Local energies for the transverse-field Ising model on a graph of five sites and five bonds

The bonds ⟨ij⟩ are 1–2, 1–3, 2–3, 3–4, 4–5. With Pauli matrices, H = Σ J ZᵢZⱼ − Σ h Xᵢ. Enclose the lowest eigenvalue E₀ for
  (a) J = −3 on 1–2, 3–4 and −1 elsewhere; h = 4 on site 5 and 2 elsewhere
  (b) J = −2; h = 3

Bounds are rounded outwards (lower ones down, upper ones up). Percentages come from the rounded numbers as printed.

(a) No off-diagonal element is positive, so by Perron–Frobenius some ground state is nonnegative and has every symmetry. Up to the site permutation (1 2), and flipping all spins, the amplitudes (with their weights) are ψ₁ on ↑↑↑↑↑ (2), ψ₂ on ↓↑↑↑↑ (4), ψ₃ on ↑↑↓↑↑ (2), ψ₄ on ↑↑↑↓↑ (2), ψ₅ on ↑↑↑↑↓ (2), ψ₆ on ↓↓↑↑↑ (2), ψ₇ on ↓↑↓↑↑ (4), ψ₈ on ↓↑↑↓↑ (4), ψ₉ on ↓↑↑↑↓ (4), ψ₁₀ on ↑↑↓↓↑ (2), ψ₁₁ on ↑↑↓↑↓ (2), ψ₁₂ on ↑↑↑↓↓ (2). The weight w counts the configurations that share an amplitude. H is symmetric for the squared norm Σ wψ², and ⟨H⟩ = Σ wψ(Hψ)/Σ wψ². On the amplitudes, H acts as
  (Hψ)₁ = −9ψ₁ − 4ψ₂ − 2ψ₃ − 2ψ₄ − 4ψ₅
  (Hψ)₂ = −2ψ₁ − ψ₂ − 2ψ₆ − 2ψ₇ − 2ψ₈ − 4ψ₉
  (Hψ)₃ = −2ψ₁ + ψ₃ − 4ψ₇ − 2ψ₁₀ − 4ψ₁₁
  (Hψ)₄ = −2ψ₁ − ψ₄ − 4ψ₈ − 2ψ₁₀ − 4ψ₁₂
  (Hψ)₅ = −4ψ₁ − 7ψ₅ − 4ψ₉ − 2ψ₁₁ − 2ψ₁₂
  (Hψ)₆ = −4ψ₂ − 5ψ₆ − 4ψ₁₀ − 2ψ₁₁ − 2ψ₁₂
  (Hψ)₇ = −2ψ₂ − 2ψ₃ + 5ψ₇ − 4ψ₈ − 2ψ₉ − 2ψ₁₂
  (Hψ)₈ = −2ψ₂ − 2ψ₄ − 4ψ₇ + 7ψ₈ − 2ψ₉ − 2ψ₁₁
  (Hψ)₉ = −4ψ₂ − 2ψ₅ − 2ψ₇ − 2ψ₈ + ψ₉ − 2ψ₁₀
  (Hψ)₁₀ = −2ψ₃ − 2ψ₄ − 4ψ₆ − 4ψ₉ − 3ψ₁₀
  (Hψ)₁₁ = −4ψ₃ − 2ψ₅ − 2ψ₆ − 4ψ₈ + 3ψ₁₁
  (Hψ)₁₂ = −4ψ₄ − 2ψ₅ − 2ψ₆ − 4ψ₇ − 3ψ₁₂
The row sums are −21, −13, −11, −13, −19, −17, −7, −5, −11, −15, −9, −15, so E₀ ≥ −21 (Gershgorin).

For any positive ψ, the lowest level is a weighted average of the entry-by-entry ratios Hψ/ψ, as the overlap of ψ with that nonnegative ground state shows. So the least ratio is a lower bound (Barta), while ⟨H⟩ is an upper bound. ψ = (5, 2, 2, 2, 4, 3, 1, 1, 2, 3, 2, 2) gives Hψ = (−77, −30, −26, −30, −64, −43, −15, −13, −24, −37, −20, −32), with ratios of about −15.4, −15, −13, −15, −16, −14.33, −15, −13, −12, −12.33, −10, −16. The least gives E₀ ≥ −16, and ⟨H⟩ = (−770 − 240 − 104 − 120 − 512 − 258 − 60 − 52 − 192 − 222 − 80 − 128)/(50 + 16 + 8 + 8 + 32 + 18 + 4 + 4 + 16 + 18 + 8 + 8) = −1369/95 ≤ −14.4105.

ψ = (17, 6, 5, 7, 14, 8, 3, 3, 5, 7, 5, 7) gives Hψ = (−257, −88, −75, −95, −210, −116, −43, −37, −73, −97, −61, −105), with ratios of about −15.12, −14.67, −15, −13.57, −15, −14.5, −14.33, −12.33, −14.6, −13.86, −12.2, −15. The least gives E₀ ≥ −257/17 ≥ −15.1177, and ⟨H⟩ = (−8738 − 2112 − 750 − 1330 − 5880 − 1856 − 516 − 444 − 1460 − 1358 − 610 − 1470)/(578 + 144 + 50 + 98 + 392 + 128 + 36 + 36 + 100 + 98 + 50 + 98) = −6631/452 ≤ −14.6703.

Hence −15.1177 ≤ E₀ ≤ −14.6703, a gap of 7.9% of the trial energy's depth below the best unsymmetrized configuration (at −9). Numerically (uncertified) E₀ ≈ −14.7208, so the lower bound has 89% of the slack.

(b) Now
  (Hψ)₁ = −10ψ₁ − 6ψ₂ − 3ψ₃ − 3ψ₄ − 3ψ₅
  (Hψ)₂ = −3ψ₁ − 2ψ₂ − 3ψ₆ − 3ψ₇ − 3ψ₈ − 3ψ₉
  (Hψ)₃ = −3ψ₁ + 2ψ₃ − 6ψ₇ − 3ψ₁₀ − 3ψ₁₁
  (Hψ)₄ = −3ψ₁ − 2ψ₄ − 6ψ₈ − 3ψ₁₀ − 3ψ₁₂
  (Hψ)₅ = −3ψ₁ − 6ψ₅ − 6ψ₉ − 3ψ₁₁ − 3ψ₁₂
  (Hψ)₆ = −6ψ₂ − 2ψ₆ − 3ψ₁₀ − 3ψ₁₁ − 3ψ₁₂
  (Hψ)₇ = −3ψ₂ − 3ψ₃ + 2ψ₇ − 3ψ₈ − 3ψ₉ − 3ψ₁₂
  (Hψ)₈ = −3ψ₂ − 3ψ₄ − 3ψ₇ + 6ψ₈ − 3ψ₉ − 3ψ₁₁
  (Hψ)₉ = −3ψ₂ − 3ψ₅ − 3ψ₇ − 3ψ₈ + 2ψ₉ − 3ψ₁₀
  (Hψ)₁₀ = −3ψ₃ − 3ψ₄ − 3ψ₆ − 6ψ₉ + 2ψ₁₀
  (Hψ)₁₁ = −3ψ₃ − 3ψ₅ − 3ψ₆ − 6ψ₈ + 6ψ₁₁
  (Hψ)₁₂ = −3ψ₄ − 3ψ₅ − 3ψ₆ − 6ψ₇ − 6ψ₁₂
The row sums are −25, −17, −13, −17, −21, −17, −13, −9, −13, −13, −9, −21, so E₀ ≥ −25.

ψ = (3, 2, 1, 2, 2, 2, 1, 1, 1, 1, 1, 2) gives Hψ = (−57, −28, −19, −28, −36, −28, −19, −15, −19, −19, −15, −36), with ratios −19, −14, −19, −14, −18, −14, −19, −15, −19, −19, −15, −18. The least gives E₀ ≥ −19, and ⟨H⟩ = (−342 − 224 − 38 − 112 − 144 − 112 − 76 − 60 − 76 − 38 − 30 − 144)/(18 + 16 + 2 + 8 + 8 + 8 + 4 + 4 + 4 + 2 + 2 + 8) = −349/21 ≤ −16.6190.

ψ = (19, 9, 7, 9, 13, 8, 6, 5, 6, 6, 5, 11) gives Hψ = (−331, −150, −112, −156, −219, −136, −102, −75, −105, −96, −84, −192), with ratios of about −17.42, −16.67, −16, −17.33, −16.85, −17, −17, −15, −17.5, −16, −16.8, −17.45. The least gives E₀ ≥ −35/2 = −17.5, and ⟨H⟩ = (−12578 − 5400 − 1568 − 2808 − 5694 − 2176 − 2448 − 1500 − 2520 − 1152 − 840 − 4224)/(722 + 324 + 98 + 162 + 338 + 128 + 144 + 100 + 144 + 72 + 50 + 242) = −17.

Hence −17.5 ≤ E₀ ≤ −17, a gap of 7.1% of the trial energy's depth below the best unsymmetrized configuration (at −10). Numerically E₀ ≈ −17.0199, so the lower bound has 96% of the slack.